An electron in a fourfold-symmetric island with 10 facets

In nm, the crystal is cut out by z ≥ 0, x ≤ 4, z ≤ 3 and x + z ≤ 5, with their images under x → −x, y → −y and x ↔ y. Bound the lowest eigenvalue λ of the continuum −∇² with hard walls, and the confinement energy 38.1λ/m meV for an effective mass of m = 0.2 electron masses.

Bounds are rounded outwards (lower ones down, upper ones up). Gaps, percentages and energies in meV come from the printed bounds.

facet | copies | corners | area | distance from (0, 0, 2) | copies×area/distance
z = 0 | 1 | (−4, −4, 0), (4, −4, 0), (4, 4, 0), (−4, 4, 0) | 64 | 2 | 32
x = 4 | 4 | (4, −4, 0), (4, 4, 0), (4, 4, 1), (4, −4, 1) | 8 | 4 | 8
z = 3 | 1 | (−2, −2, 3), (2, −2, 3), (2, 2, 3), (−2, 2, 3) | 16 | 1 | 16
x + z = 5 | 4 | (4, −4, 1), (4, 4, 1), (2, 2, 3), (2, −2, 3) | 12√2 | 3√2/2 | 32

The volume is 128/3 + 128/3 + 16/3 + 48 = 416/3, and a ball of that volume has a lower level (Faber–Krahn), so λ ≥ 0.9572. A trial state that is constant on scaled copies of the surface gives λ ≤ π²Σ(area/distance)/(3×volume) ≈ π²×88.000/(3×138.67), at most 2.088.

The section at height z has the area S = 64 for 0 ≤ z ≤ 1 and 100 − 40z + 4z² for 1 ≤ z ≤ 3. By Faber–Krahn in the plane it costs at least V = (2.4048255…)²π/S, so the lowest level of −f″ + Vf is a lower bound. With each slab's least V, integrate −f″ + Vf = 1.47f downwards from f(3) = 0:

down to z | largest S | V ≥ | −f′/f
2.8 | 19.36 | 0.938 | 4.96
2.6 | 23.04 | 0.788 | 2.41
2.4 | 27.04 | 0.671 | 1.51
2.2 | 31.36 | 0.579 | 1.02
2 | 36.00 | 0.504 | 0.683
1.8 | 40.96 | 0.443 | 0.417
1.6 | 46.24 | 0.392 | 0.183
1.4 | 51.84 | 0.350 | −0.043
1.2 | 57.76 | 0.314 | −0.280
1 | 64.00 | 0.283 | −0.553
0.8 | 64.00 | 0.283 | −0.895
0.6 | 64.00 | 0.283 | −1.39
0.4 | 64.00 | 0.283 | −2.27
0.2 | 64.00 | 0.283 | −4.66
0 | 64.00 | 0.283 | −94

With no node, λ ≥ 1.47. Among states even under x → −x and y → −y, Liu's Crouzeix–Raviart bound (10792 faces) puts the first two levels above 1.43 and 2.68. Given the second, Lehmann–Goerisch turns each Ritz upper bound into a lower one, here with polynomials on 74 tetrahedra:

degree | functions | lower | upper | gap/upper | time
2 | 83 | 1.54 | 1.68 | 8.3% | 20 ms
3 | 296 | 1.6163 | 1.6223 | 0.37% | 40 ms
4 | 722 | 1.6193 | 1.6206 | 0.080% | 90 ms
6 | 2509 | 1.61997 | 1.62015 | 0.011% | 0.5 s

With 1.61997 ≤ λ ≤ 1.62015, the energy is 308.604 to 308.639 meV, of which Faber–Krahn proves 59% and the slices 91%. The lowest level that is odd under x → −x lies in [2.3562, 2.3601], by the same method, so it is 140.21 to 141.00 meV higher.